Bounds from concavity in the Hubbard model on a chain with four-rings and four sites per cell at n = 1

Spin-½ electrons move on an infinite one-dimensional lattice with sites A, B, C and D in each cell. Each cell's bonds, with the far end's cell offset in brackets, are of five types:
  α: A–B, C–D
  β: A–C
  γ: B–D
  δ: A–B(1), D–C(1)
  ζ: B–D(1)
Coordination numbers are 3 for A and C, and 4 for B and D.

  H = −Σ_bonds t T_ij + Σ_sites (U/2) q_i²,

with T_ij = Σ_σ (c†_iσ c_jσ + h.c.) and q_i = n_i − 1. Here t = 1 and U = 2. There is n = 1 electron per site, and e is the ground-state energy per site. What do energy bounds at other values of U prove about w = ⟨∂H/∂U⟩ per site, in any ground state at U = 2?

Bounds on e and w are rounded outwards (lower ones down, upper ones up). Gaps come from the printed numbers.

Here w = 0.25⟨q_i² on A and C⟩ + 0.25⟨q_i² on B and D⟩, averaged over equivalent terms. The ground state at U = 2 is a trial state at any other U, so e(U) ≤ e(2) + (U − 2)w. A lower bound at a larger U therefore limits w from below, and one at a smaller U from above.

Lower bounds come from Anderson's argument. In a symmetry-averaged state equivalent terms have equal means, so one cell of H has the same mean as any cluster operator h with the same total coefficient for each type of term. That mean is at least the lowest level of h over all particle numbers, or the sum of these if several clusters share h. The equivalent sites are A ~ C and B ~ D. The coefficients are optimized on the sites A0 B0 B1 D1 (I) and A0 B0 C0 B1 (II), and then on A0 B0 C0 D0 A1 B1 C1 D1, there with T_ij and S_i·S_j allowed on further pairs (S_i the spin at i), in 5 s a point. Sites are named by position, so B1 is site B of cell 1. Upper bounds are from matrix-product states of bond dimension up to 56. The gap between the two is given relative to the energy that the upper bound gains over uncorrelated sites, filled at random so as to minimize just the on-site terms. These have energy 0.

At U = 2, with sites numbered from 1 as listed, the coefficients on four sites round to
  h on I = −1.14 T_12 − T_34 − 1.14 T_13 − T_24 + q_2² + q_3².
  h on II = −0.86 T_12 − T_13 − 0.86 T_14 + 2 q_1².
With 0, 1, 2, … electrons the lowest levels are about 2.00, −0.70, −3.14, −3.624, −3.624, −3.624, −3.14, −0.70, 2.00 on I; 2.00, −0.87, −2.304, −2.304, −2.304, −2.304, −2.304, −0.87, 2.00 on II. The proved minima give e ≥ [−3.6245 − 2.3041]/4 ≥ −1.483.

At U = 4, the coefficients on four sites round to
  h on I = −1.12 T_12 − T_34 − 1.12 T_13 − T_24 + 0.14 q_1² + 2.04 q_2² + 2.04 q_3² − 0.1 q_4².
  h on II = −0.88 T_12 − T_13 − 0.88 T_14 + 3.71 q_1² + 0.15 q_3² + 0.01 q_2² + 0.01 q_4².
The levels are about 4.12, 0.73, −2.16, −3.029, −3.028, −3.029, −2.16, 0.73, 4.12 on I; 3.88, −0.43, −1.73, −1.787, −1.794, −1.787, −1.73, −0.43, 3.88 on II. The proved minima give e ≥ [−3.0292 − 1.7938]/4 ≥ −1.206.

The table's other lower bounds, including all those on 8 sites, come from separate certificates that are not shown. Unless stated otherwise, what follows uses the better lower bound in each row.
U | lower bound, 4 sites | lower bound, 8 sites | upper bound | gap
0 | −1.860 | −1.826 | – | –
0.5 | −1.754 | −1.704 | – | –
1 | −1.657 | −1.589 | −1.337 | 19%
1.5 | −1.566 | −1.480 | – | –
2 | −1.483 | −1.377 | −1.127 | 22%
3 | −1.334 | −1.192 | – | –
4 | −1.206 | −1.032 | −0.800 | 29%
6 | −0.997 | −0.805 | – | –
8 | −0.835 | −0.652 | – | –

The chords from U = 2 are:
  to 0: w ≤ (−1.127 + 1.826)/2 ≤ 0.350
  to 0.5: w ≤ (−1.127 + 1.704)/1.5 ≤ 0.385
  to 1: w ≤ (−1.127 + 1.589) ≤ 0.462
  to 1.5: w ≤ (−1.127 + 1.480)/0.5 ≤ 0.706
  to 3: w ≥ (−1.192 + 1.127) ≥ −0.065
  to 4: w ≥ (−1.032 + 1.127)/2 ≥ 0.047
  to 6: w ≥ (−0.805 + 1.127)/4 ≥ 0.080
  to 8: w ≥ (−0.652 + 1.127)/6 ≥ 0.079
So 0.080 ≤ w ≤ 0.350, from U = 6 and 0. The trial state has 0.195 (uncertified). With four sites the range is 0.048 to 0.367. The short chord to 3 is not the best, and over so small a step the gap 0.25 amounts to 0.25 in w.

At U = 1 the best chords go to 6 and 0: w ≥ (−0.805 + 1.337)/5 ≥ 0.106 and w ≤ (−1.337 + 1.826) ≤ 0.489, against 0.223 in the trial state.
At U = 4 the best chords go to 8 and 0: w ≥ (−0.652 + 0.800)/4 ≥ 0.037 and w ≤ (−0.800 + 1.826)/4 ≤ 0.257, against 0.129 in the trial state.
These two ranges overlap, so they do not prove that w changes at all. Concavity also fills in the table: e(2.5) is at least the average of −1.377 and −1.192, so at least −1.285, and at most −1.127 + 0.5 × (0.350) ≤ −0.952.